A Robin wall in a quadratic-plus-cubic potential

(a) A particle on x > 0, with ψ′(0) = −(1/2)ψ(0), has H = −d²/dx² + V with V = x³/4 + 2x² (ħ²/2m = 1). Enclose its lowest energy E₀.
(b) As in (a), with V = x³ + 2x².
(c) As in (a), with V = 4x³ + 2x².

Bounds are rounded outwards (lower ones down, upper ones up). Gaps and percentages come from the rounded numbers as printed.

(a) The energy is ∫(ψ′² + Vψ²) − (1/2)ψ(0)². Completing the square with any W gives ∫((ψ′ + Wψ)² + Uψ²), with U = V + W′ − W², plus a boundary term. The boundary term is (W(0) − 1/2)ψ(0)², so W(0) = 1/2 gives E₀ ≥ inf U.

For W = 1/2, U = x³/4 + 2x² − 1/4, and
  U + 1/4 = x³/4 + 2x² ≥ 0
so E₀ ≥ −1/4 = −0.25.

With W = 1/2 + ax, inf U is largest near a = 1.05. For W = 1/2 + x, U = x³/4 + 2x² + 1 − (x² + x + 1/4), and
  U − 13/25 = x³/4 + x² − x + 23/100 = (x − 1/2)²(x/4 + 15/32) + (25/32)(x − 19/50)² ≥ 0
so E₀ ≥ 13/25 = 0.52.

Upper bound. In this form of the energy a trial state needs no condition at 0. Take ψ = (1 + 9x/4)φ with φ = e^(−9x/4), so that ψ′/φ = −81x/16. Averaging over the normalized φ², ⟨xⁿ⁺¹⟩/⟨xⁿ⟩ = 2(n + 1)/9, so ⟨x⟩ = 2/9, ⟨x²⟩ = 8/81, ⟨x³⟩ = 16/243, ⟨x⁴⟩ = 128/2187 and ⟨x⁵⟩ = 1280/19683. Then
  norm = ⟨81x²/16 + 9x/2 + 1⟩ = 1/2 + 1 + 1 = 5/2
  kinetic = ⟨6561x²/256⟩ = 81/32
  potential = ⟨81x⁵/64 + 45x⁴/4 + 37x³/4 + 2x²⟩ = 20/243 + 160/243 + 148/243 + 16/81 = 376/243
Also ψ(0)²/∫φ² = 9/2, so E₀ ≤ (81/32 + 376/243 − 9/4)/(5/2) = 14219/19440 < 0.732.

Take ψ = (1 + 5x/2 + 7x²/2)φ with φ = e^(−3x), so that ψ′/φ = −21x²/2 − x/2 − 1/2. Averaging over the normalized φ², ⟨xⁿ⁺¹⟩/⟨xⁿ⟩ = (n + 1)/6, so ⟨x⟩ = 1/6, ⟨x²⟩ = 1/18, ⟨x³⟩ = 1/36, ⟨x⁴⟩ = 1/54, ⟨x⁵⟩ = 5/324, ⟨x⁶⟩ = 5/324 and ⟨x⁷⟩ = 35/1944. Then
  norm = ⟨49x⁴/4 + 35x³/2 + 53x²/4 + 5x + 1⟩ = 49/216 + 35/72 + 53/72 + 5/6 + 1 = 709/216
  kinetic = ⟨441x⁴/4 + 21x³/2 + 43x²/4 + x/2 + 1/4⟩ = 49/24 + 7/24 + 43/72 + 1/12 + 1/4 = 235/72
  potential = ⟨49x⁷/16 + 231x⁶/8 + 613x⁵/16 + 111x⁴/4 + 41x³/4 + 2x²⟩ = 1715/31104 + 385/864 + 3065/5184 + 37/72 + 41/144 + 1/9 = 62261/31104
Also ψ(0)²/∫φ² = 6, so E₀ ≤ (235/72 + 62261/31104 − 3)/(709/216) < 0.691.

So 0.520 ≤ E₀ ≤ 0.691, a gap of 18% of the height above the sum of min V and the bare contact level (0.927). Numerically (uncertified) E₀ ≈ 0.6774. On the same scale the lower bounds −0.250 and 0.520 miss it by 100% and 17%, and the upper bounds 0.732 and 0.691 by 5.9% and 1.5%.

(b) The boundary term is (W(0) − 1/2)ψ(0)², so W(0) = 1/2 gives E₀ ≥ inf U.

For W = 1/2, U = x³ + 2x² − 1/4, and
  U + 1/4 = x³ + 2x² ≥ 0
so E₀ ≥ −1/4 = −0.25.

With W = 1/2 + ax, inf U is largest near a = 1.20. For W = 1/2 + 5x/4, U = x³ + 2x² + 5/4 − (25x²/16 + 5x/4 + 1/4), and
  U − 3/5 = x³ + 7x²/16 − 5x/4 + 2/5 = (x − 1/2)²(x + 4/3) + (5/48)(x − 4/5)² ≥ 0
so E₀ ≥ 3/5 = 0.6.

Upper bound. Take ψ = (1 + 5x/2)φ with φ = e^(−5x/2), so that ψ′/φ = −25x/4. Averaging over the normalized φ², ⟨xⁿ⁺¹⟩/⟨xⁿ⟩ = (n + 1)/5, so ⟨x⟩ = 1/5, ⟨x²⟩ = 2/25, ⟨x³⟩ = 6/125, ⟨x⁴⟩ = 24/625 and ⟨x⁵⟩ = 24/625. Then
  norm = ⟨25x²/4 + 5x + 1⟩ = 1/2 + 1 + 1 = 5/2
  kinetic = ⟨625x²/16⟩ = 25/8
  potential = ⟨25x⁵/4 + 35x⁴/2 + 11x³ + 2x²⟩ = 6/25 + 84/125 + 66/125 + 4/25 = 8/5
Also ψ(0)²/∫φ² = 5, so E₀ ≤ (25/8 + 8/5 − 5/2)/(5/2) = 89/100 = 0.89.

So 0.600 ≤ E₀ ≤ 0.890, a gap of 27% of the height above the sum of min V and the bare contact level (1.07). Numerically (uncertified) E₀ ≈ 0.8213. On the same scale the lower bounds −0.250 and 0.600 miss it by 100% and 21%, and the upper by 6.4%.

(c) The boundary term is (W(0) − 1/2)ψ(0)², so W(0) = 1/2 gives E₀ ≥ inf U.

For W = 1/2, U = 4x³ + 2x² − 1/4, and
  U + 1/4 = 4x³ + 2x² ≥ 0
so E₀ ≥ −1/4 = −0.25.

With W = 1/2 + ax, inf U is largest near a = 1.62. For W = 1/2 + 3x/2, U = 4x³ + 2x² + 3/2 − (9x²/4 + 3x/2 + 1/4), and
  U − 221/256 = 4x³ − x²/4 − 3x/2 + 99/256 = (x − 3/8)²(4x + 11/4) ≥ 0
so E₀ ≥ 221/256 > 0.86.

Upper bound. Take ψ = (1 + 3x)φ with φ = e^(−3x), so that ψ′/φ = −9x. Averaging over the normalized φ², ⟨xⁿ⁺¹⟩/⟨xⁿ⟩ = (n + 1)/6, so ⟨x⟩ = 1/6, ⟨x²⟩ = 1/18, ⟨x³⟩ = 1/36, ⟨x⁴⟩ = 1/54 and ⟨x⁵⟩ = 5/324. Then
  norm = ⟨9x² + 6x + 1⟩ = 1/2 + 1 + 1 = 5/2
  kinetic = ⟨81x²⟩ = 9/2
  potential = ⟨36x⁵ + 42x⁴ + 16x³ + 2x²⟩ = 5/9 + 7/9 + 4/9 + 1/9 = 17/9
Also ψ(0)²/∫φ² = 6, so E₀ ≤ (9/2 + 17/9 − 3)/(5/2) = 61/45 < 1.36.

Take ψ = (1 + 3x + 8x²)φ with φ = e^(−4x), so that ψ′/φ = −32x² + 4x − 1. Averaging over the normalized φ², ⟨xⁿ⁺¹⟩/⟨xⁿ⟩ = (n + 1)/8, so ⟨x⟩ = 1/8, ⟨x²⟩ = 1/32, ⟨x³⟩ = 3/256, ⟨x⁴⟩ = 3/512, ⟨x⁵⟩ = 15/4096, ⟨x⁶⟩ = 45/16384 and ⟨x⁷⟩ = 315/131072. Then
  norm = ⟨64x⁴ + 48x³ + 25x² + 6x + 1⟩ = 3/8 + 9/16 + 25/32 + 3/4 + 1 = 111/32
  kinetic = ⟨1024x⁴ − 256x³ + 80x² − 8x + 1⟩ = 6 − 3 + 5/2 − 1 + 1 = 11/2
  potential = ⟨256x⁷ + 320x⁶ + 196x⁵ + 74x⁴ + 16x³ + 2x²⟩ = 315/512 + 225/256 + 735/1024 + 111/256 + 3/16 + 1/16 = 2965/1024
Also ψ(0)²/∫φ² = 8, so E₀ ≤ (11/2 + 2965/1024 − 4)/(111/32) = 4501/3552 < 1.27.

So 0.86 ≤ E₀ ≤ 1.27, a gap of 28% of the height above the sum of min V and the bare contact level (1.48). Numerically (uncertified) E₀ ≈ 1.229. On the same scale the lower bounds −0.25 and 0.86 miss it by 100% and 25%, and the upper bounds 1.36 and 1.27 by 8.9% and 2.8%.